Choosing moments to bound the energy of a C₁₂H₁₂ hydrocarbon with one heptagon in the Pariser–Parr–Pople model

The molecule is C₁₂H₁₂, with the SMILES C=CC1=C(C=C)C=CC(=C)C=C1. Its 12 carbons, numbered in that order, have one π orbital each, and the 12 bonds are 1–2–3–4–5–6, 7–8–9–10, 11–12, 3–12, 4–7 and 9–11. The Hamiltonian is H = −t Σ hᵢⱼ + U Σ nᵢ↑nᵢ↓ + Σ Vᵢⱼ(nᵢ − 1)(nⱼ − 1), where hᵢⱼ = Σσ (c†ᵢσ cⱼσ + h.c.) hops along a bond. Here t = 2.4 eV and U = 8 eV. The geometry is idealized as flat, with bonds of 1.4 Å, regular rings, radial bonds from the rings and 120° angles in the chains; 1–2–3–4 and 3–4–5–6 are trans. The last sum has each pair of atoms once. At r Å apart, Vᵢⱼ is the screened form U/(2√(1 + 0.6117r²)) rounded to 0.01 eV, which at the shortest distances gives 2.70 eV at 1.40 Å, 1.90 eV at 2.37 Å and 1.87 eV at 2.42 Å.

E₀ is the lowest energy of this finite lattice model with 12 π electrons. Which of nine families of constraints raise a lower bound on it most cheaply?

Bounds are rounded outwards (lower ones down, upper ones up). Unless stated otherwise, gaps and percentages come from the printed numbers.

The Hückel levels are −5.429, −4.217, −3.555, −2.400, −1.870, −0.440, 0.747, 1.607, 2.400, 3.176, 4.773 and 5.208 eV, so 12 free electrons close a shell below a gap of 1.187 eV, at a total of −35.82 eV. With the interaction, the best determinant found, which breaks spin symmetry with |n↑ − n↓| up to 0.61, gives E₀ ≤ −19.802 eV, and a Lanczos vector of spin 0 over 853,776 determinants gives E₀ ≤ −22.437 eV. Their difference, 2.635 eV, serves as the correlation energy.

A ground state makes the matrix ⟨A†B⟩ positive semidefinite for A, B in any list of operators, and has ⟨A†(Σnᵢ − 12)⟩ = 0, so the least ⟨H⟩ under these conditions is a lower bound. The first list has 1, cᵢσ, nᵢ, nᵢ↑nᵢ↓, cᵢ↑cᵢ↓, the spins Sᵢ and their adjoints. Averaging over spin rotations and the symmetry (1↔6, 2↔5, 3↔4, 7↔12, 8↔11) leaves 261 unknown moments, and the bound is −35.653 eV. No state has the optimal moments found. They make atom 9 empty, single and double with probabilities p₀ = 0.000, p₁ = 1.000 and p₂ = 0.000, for which Cauchy–Schwarz limits √(⟨h₈₉⟩² + ⟨h₉,₁₀⟩² + ⟨h₉,₁₁⟩²) to √(8p₁)(√p₀ + √p₂) = 0.00, yet they have √(0.836² + 1.598² + 0.836²) = 1.99.

At atom 3 the equations of motion are
  [c₃↑, H] = −2.4c₂↑ − 2.4c₄↑ − 2.4c₁₂↑ + 8n₃↓c₃↑ + φc₃↑,
  [n₃↓c₃↑, H] = 8n₃↓c₃↑ + φn₃↓c₃↑ − 2.4(n₃↓c₂↑ − S⁻₃c₂↓ + c†₂↓c₃↑c₃↓) − 2.4(n₃↓c₄↑ − S⁻₃c₄↓ + c†₄↓c₃↑c₃↓) − 2.4(n₃↓c₁₂↑ − S⁻₃c₁₂↓ + c†₁₂↓c₃↑c₃↓),
where φ = 2.7(n₂ − 1) + 2.7(n₄ − 1) + 2.7(n₁₂ − 1) + 1.9(n₅ − 1) + … is the potential of the other atoms.
They suggest some of these nine candidates, each taken together with adjoints, spin-rotated images and i ↔ j:
- Hubbard operators: nᵢ↓cᵢ↑ on the 12 atoms
- hops: Σσ c†ᵢσ cⱼσ on the 12 bonds
- triplet pairs: cᵢ↑cⱼ↑ on the 12 bonds
- spin-dressed electrons: Sᶻᵢcⱼ↑ + S⁻ᵢcⱼ↓ on the 12 bonds
- charge-dressed electrons: nᵢcⱼ↑ on the 12 bonds
- spin-dressed Hubbard operators: Sᶻᵢ(nⱼ↓ − ½)cⱼ↑ + S⁻ᵢ(nⱼ↑ − ½)cⱼ↓ on the 12 bonds
- distant spin dressings: Sᶻᵢcₖ↑ + S⁻ᵢcₖ↓ on the 15 pairs i, k two bonds apart
- three-site density matrices: ρ ⪰ 0 on the 15 connected triples
- stationarity conditions: ⟨[H, A†B]⟩ = 0, true of any eigenstate, for A and B of the form cᵢ↑ or nᵢ↓cᵢ↑

Each round tries every candidate left. The table gives the share of the remaining gap that it closes, and in brackets the moments that it adds. Of those that close at least 2% and a third of the round's largest share, the best per added moment is kept. A row ends when its family is kept. We stop after six rounds. Figures for sets whose bounds aren't printed use unrounded values.

candidate | round 1 | round 2 | round 3 | round 4 | round 5 | round 6
Hubbard operators | 79% (103)
hops | 48% (206) | 15% (193) | 5% (178) | 17% (170)
triplet pairs | 0% (35) | 0% (35) | 0% (35) | 0% (27) | 0% (27) | 0% (27)
spin-dressed electrons | 0% (270) | 30% (370) | 35% (581)
charge-dressed electrons | 55% (270) | 34% (370)
spin-dressed Hubbard operators | 0% (300) | 10% (370) | 15% (619) | 10% (763) | 13% (763) | 12% (694)
distant spin dressings | 0% (377) | 19% (495) | 22% (796) | 25% (1022) | 29% (1007) | 21% (1007)
three-site density matrices | 67% (561) | 27% (518) | 10% (434) | 16% (343) | 29% (320)
stationarity conditions | 0% (129) | 0% (129) | 0% (129) | 0% (129) | <0.1% (123) | <0.1% (123)

round | added | moments | largest block | seconds for the kept set | E₀ ≥ | gap/correlation energy
1 | Hubbard operators | 364 | 14 | 0.2 | −25.262 | 107%
2 | charge-dressed electrons | 734 | 27 | 0.9 | −24.296 | 71%
3 | spin-dressed electrons | 1315 | 40 | 4.4 | −23.651 | 46%
4 | hops | 1485 | 40 | 5.7 | −23.450 | 38%
5 | three-site density matrices | 1805 | 40 | 7.6 | −23.158 | 27%
6 | distant spin dressings | 2812 | 55 | 23 | −23.003 | 21%

The spin-dressed electrons work together with the Hubbard operators: they raise the bound by under 0.001 eV in round 1, but by 0.835 eV in round 2. Once the Hubbard operators are in, the gain from three-site density matrices falls from 8.817 eV to 0.762 eV. Leaving one family out of the final set multiplies its gap by 1.57 (Hubbard operators), 1.20 (charge-dressed electrons), 1.67 (spin-dressed electrons), 1.50 (hops), 1.27 (three-site density matrices) and 1.27 (distant spin dressings).

Here are some uncertified moments of the optima found, beside the symmetry-averaged trial state's. Spin correlations are left out where the energy needn't fix them yet.

moment | round 1 | round 2 | round 6 | trial state
⟨n₁⟩ | 1.000 | 1.001 | 0.998 | 0.997
⟨n₂⟩ | 1.008 | 1.004 | 1.001 | 1.001
⟨n₃⟩ | 0.996 | 0.997 | 0.993 | 0.992
⟨n₇⟩ | 0.996 | 0.996 | 1.000 | 1.002
⟨n₈⟩ | 0.996 | 0.996 | 0.990 | 0.978
⟨n₁↑n₁↓⟩ | 0.106 | 0.108 | 0.121 | 0.127
⟨n₂↑n₂↓⟩ | 0.157 | 0.156 | 0.155 | 0.157
⟨n₃↑n₃↓⟩ | 0.153 | 0.152 | 0.166 | 0.172
⟨n₇↑n₇↓⟩ | 0.141 | 0.143 | 0.153 | 0.160
⟨n₈↑n₈↓⟩ | 0.129 | 0.130 | 0.142 | 0.145
⟨h₁₂⟩ | 1.511 | 1.507 | 1.533 | 1.581
⟨h₂₃⟩ | 0.963 | 0.931 | 0.862 | 0.807
⟨h₃₄⟩ | 0.949 | 0.953 | 1.092 | 1.210
⟨h₃,₁₂⟩ | 1.041 | 1.034 | 0.941 | 0.821
⟨h₇₈⟩ | 1.311 | 1.317 | 1.374 | 1.480
⟨S₁·S₂⟩ | – | – | −0.438 | −0.454
⟨S₂·S₃⟩ | – | – | −0.145 | −0.117
⟨S₃·S₄⟩ | – | – | −0.246 | −0.257
⟨S₃·S₁₂⟩ | – | – | −0.179 | −0.114

The mean occupations per one-electron orbital, each rounded on its own, are:

level | round 1 | round 2 | round 6 | trial state
−5.429 | 1.979 | 1.968 | 1.950 | 1.952
−4.217 | 1.964 | 1.955 | 1.938 | 1.929
−3.555 | 1.952 | 1.943 | 1.920 | 1.910
−2.400 | 1.898 | 1.886 | 1.885 | 1.881
−1.870 | 1.840 | 1.829 | 1.852 | 1.848
−0.440 | 1.341 | 1.346 | 1.541 | 1.691
0.747 | 0.551 | 0.571 | 0.387 | 0.248
1.607 | 0.233 | 0.241 | 0.213 | 0.205
2.400 | 0.119 | 0.120 | 0.113 | 0.115
3.176 | 0.067 | 0.072 | 0.097 | 0.111
4.773 | 0.031 | 0.038 | 0.055 | 0.062
5.208 | 0.024 | 0.030 | 0.047 | 0.049

With the multipliers checked in interval arithmetic, the families kept give −23.003 ≤ E₀ ≤ −22.437 eV. For the plain Hubbard model on the same graph, in units of t, here is the bracket with the first list and Hubbard operators, and the share of it that one more family closes.

model | Hubbard, U = 1t | Hubbard, U = 2t | Hubbard, U = 4t
E₀ ≤ | −12.158 | −9.898 | −6.769
E₀ ≥ | −12.380 | −10.513 | −7.920
hops | 0% | 0% | 0%
triplet pairs | 0% | 0% | 0%
spin-dressed electrons | 54% | 54% | 53%
charge-dressed electrons | 19% | 17% | 17%
spin-dressed Hubbard operators | 19% | 20% | 28%
distant spin dressings | 41% | 34% | 27%
three-site density matrices | 12% | 17% | 25%
stationarity conditions | <0.1% | 0% | 0%